Order of two Bloch levels at L in a face-centred cubic lattice with space group Fd3̄m

A particle in the infinite continuum has H = −∇² + V, with

V = −0.8 C₁
C₁ = sin(x + y) sin z + cos(x − y) cos z

Lengths are in units of a/2π and energies of (2πħ/a)²/2m, for a cube of side a. Reciprocal vectors G = (h, j, l) have integer entries that are all even or all odd, and |G|² = h² + j² + l².

At Bloch vector k = (1/2, 1/2, 1/2), sector A is even under (x, y, z) → (z, y, x), and odd under (−x, −z, −y). Sector B is even under (−z, −y, −x) and (y, x, z). Bound their lowest levels, E_A and E_B, and Δ = E_B − E_A. “+ cyclic” adds the two images, under x → y → z → x, of all the terms before it in its sum.

Bounds are rounded outwards (lower ones down, upper ones up). Percentages and bounds on Δ come from the printed numbers.

Term by term V ≥ −(0.8×2) = −1.6, and subdividing the cell proves V ≥ v = −1.14.

Sector A has symmetrized waves of kinetic energy 0.75, 2.75, 4.75, …, of which seven are needed.

function | kinetic energy t | mean square
f₁ = sin(x/2 + y/2 + z/2) | 0.75 | 1/2
f₂ = sin(3x/2 − y/2 − z/2) + cyclic | 2.75 | 3/2
f₃ = sin(3x/2 + 3y/2 − z/2) + cyclic | 4.75 | 3/2
f₄ = sin(5x/2 + y/2 + z/2) + cyclic | 6.75 | 3/2
f₅ = sin(3x/2 + 3y/2 + 3z/2) | 6.75 | 1/2
f₆ = sin(5x/2 − 3y/2 + z/2) + sin(5x/2 + y/2 − 3z/2) + cyclic | 8.75 | 3
f₇ = sin(5x/2 − 3y/2 − 3z/2) + cyclic | 10.75 | 3/2

C₁f₁ = (1/4) f₁ + (1/4) f₂ + (1/4) f₃ − (1/4) f₅
Vf₁ = −0.2 f₁ − 0.2 f₂ − 0.2 f₃ + 0.2 f₅
C₁f₂ = (3/4) f₁ − (1/2) f₂ + (1/4) f₃ − (1/4) f₄ + (1/4) f₆ + (1/4) f₇
Vf₂ = −0.6 f₁ + 0.4 f₂ − 0.2 f₃ + 0.2 f₄ − 0.2 f₆ − 0.2 f₇

So f₁ has energy θ = 0.75 − 0.2 = 0.55, and squared couplings (after normalization) w₂ = 0.2²×3 = 0.12, w₃ = 0.2²×3 = 0.12 and w₅ = 0.2² = 0.04. Orthogonal to f₁ and f₂, H ≥ t + v ≥ 4.75 − 1.14 = 3.61. So E = 0.453 is a lower bound if the Schur complement of H − E on f₁ and f₂ is nonnegative. Each other function lowers that by at most the product of its couplings over t + v − E, which leaves 1/2 × [[a, b], [b, c]], with
a = 0.097 − 0.12/3.157 − 0.04/5.157 ≥ 0.0512
c = 8.091 − 0.12/3.157 − 0.12/5.157 − 0.24/7.157 − 0.12/9.157 ≥ 7.983
|b| = |−0.6 − 0.12/3.157| ≤ 0.6381
As a > 0 and ac ≥ b², E_A ≥ 0.453. From above, f₁ + u f₂ has energy (0.55 − 1.2 u + 9.45 u²)/(1 + 3 u²), and u = 0.076 gives E_A ≤ 0.505.

Sector B starts at t = 0.75, 2.75, 4.75, …, of which seven are needed.

function | t | mean square
g₁ = cos(x/2 + y/2 + z/2) | 0.75 | 1/2
g₂ = cos(3x/2 − y/2 − z/2) + cyclic | 2.75 | 3/2
g₃ = cos(3x/2 + 3y/2 − z/2) + cyclic | 4.75 | 3/2
g₄ = cos(5x/2 + y/2 + z/2) + cyclic | 6.75 | 3/2
g₅ = cos(3x/2 + 3y/2 + 3z/2) | 6.75 | 1/2
g₆ = cos(5x/2 − 3y/2 + z/2) + cos(5x/2 + y/2 − 3z/2) + cyclic | 8.75 | 3
g₇ = cos(5x/2 − 3y/2 − 3z/2) + cyclic | 10.75 | 3/2

C₁g₁ = −(1/4) g₁ + (1/4) g₂ + (1/4) g₃ − (1/4) g₅
Vg₁ = 0.2 g₁ − 0.2 g₂ − 0.2 g₃ + 0.2 g₅
C₁g₂ = (3/4) g₁ + (1/2) g₂ − (1/4) g₃ − (1/4) g₄ + (1/4) g₆ + (1/4) g₇
Vg₂ = −0.6 g₁ − 0.4 g₂ + 0.2 g₃ + 0.2 g₄ − 0.2 g₆ − 0.2 g₇

Here θ = 0.75 + 0.2 = 0.95, and w₂ = 0.2²×3 = 0.12, w₃ = 0.2²×3 = 0.12 and w₅ = 0.2² = 0.04. Keeping g₁ and g₂, with E = 0.828 below 4.75 − 1.14:
a = 0.122 − 0.12/2.782 − 0.04/4.782 ≥ 0.0705
c = 4.566 − 0.12/2.782 − 0.12/4.782 − 0.24/6.782 − 0.12/8.782 ≥ 4.4487
|b| = |−0.6 + 0.12/2.782| ≤ 0.5569
As a > 0 and ac ≥ b², E_B ≥ 0.828. From above, g₁ + u g₂ has energy (0.95 − 1.2 u + 7.05 u²)/(1 + 3 u²), and u = 0.14 gives E_B ≤ 0.870.

So far 0.323 ≤ Δ ≤ 0.417, which already puts A lower. Now let P project on a sector's n functions of least kinetic energy, listed above or not. Ritz's upper bound ignores the rest. Schur's lower bound keeps the couplings to them, but lowers V to −1.14 among them. Aronszajn's lowers W = V + 1.14 ≥ 0 to WP(PWP)⁻¹PW, and also bounds the second level, which Temple's inequality needs.

sector | n | Ritz (upper) | Schur | Aronszajn | Temple | (upper − best lower)/splitting | time
A | 1 | 0.55 | 0.40 | 0.42 | 0.32 | 35% | 6 ms
A | 3 | 0.4727 | 0.4644 | 0.4645 | 0.4561 | 2.2% | 6 ms
A | 7 | 0.465917 | 0.465817 | 0.465819 | 0.465483 | 0.026% | 5 ms
A | 16 | 0.46582605 | 0.46582599 | 0.46582599 | 0.46582561 | 1.6×10⁻⁵% | 6 ms
B | 1 | 0.95 | 0.75 | 0.77 | 0.62 | 48% | 4 ms
B | 3 | 0.8469 | 0.8376 | 0.8378 | 0.8159 | 2.4% | 4 ms
B | 7 | 0.839337 | 0.839250 | 0.839251 | 0.838697 | 0.023% | 5 ms
B | 16 | 0.83925803 | 0.83925795 | 0.83925795 | 0.83925688 | 2.1×10⁻⁵% | 5 ms

Hence 0.37343190 ≤ Δ ≤ 0.37343204, and A is lower. Among all the levels at this k (uncertified), E_A is band 1 and E_B is band 2.

First-order perturbation theory gives Δ = 0.4. Second order gives 0.55 − 0.12/2 − 0.12/4 − 0.04/6 ≈ 0.45333 for A, which is provably too low, by about 3.3% of |Δ|. For B it gives 0.95 − 0.12/2 − 0.12/4 − 0.04/6 ≈ 0.85333, which is provably too high, by about 3.8% of |Δ|.

Against E_B ≈ 0.83925796 (from a more precise calculation), at n = 7 the Ritz value, 0.83933637, is 0.00007841 too high and the Schur bound, 0.83925026, is 0.00000770 too low. The omitted part of the state has mean kinetic energy 13 and mean potential −0.05 (uncertified), where the bound assumes −1.14. Giving every omitted function the least of their kinetic energies, 12.75, makes the Schur bound 0.83924509, which multiplies its error by 1.7. Using the floor −1.6 instead makes the Schur bound 0.83924658, which multiplies its error by 1.5.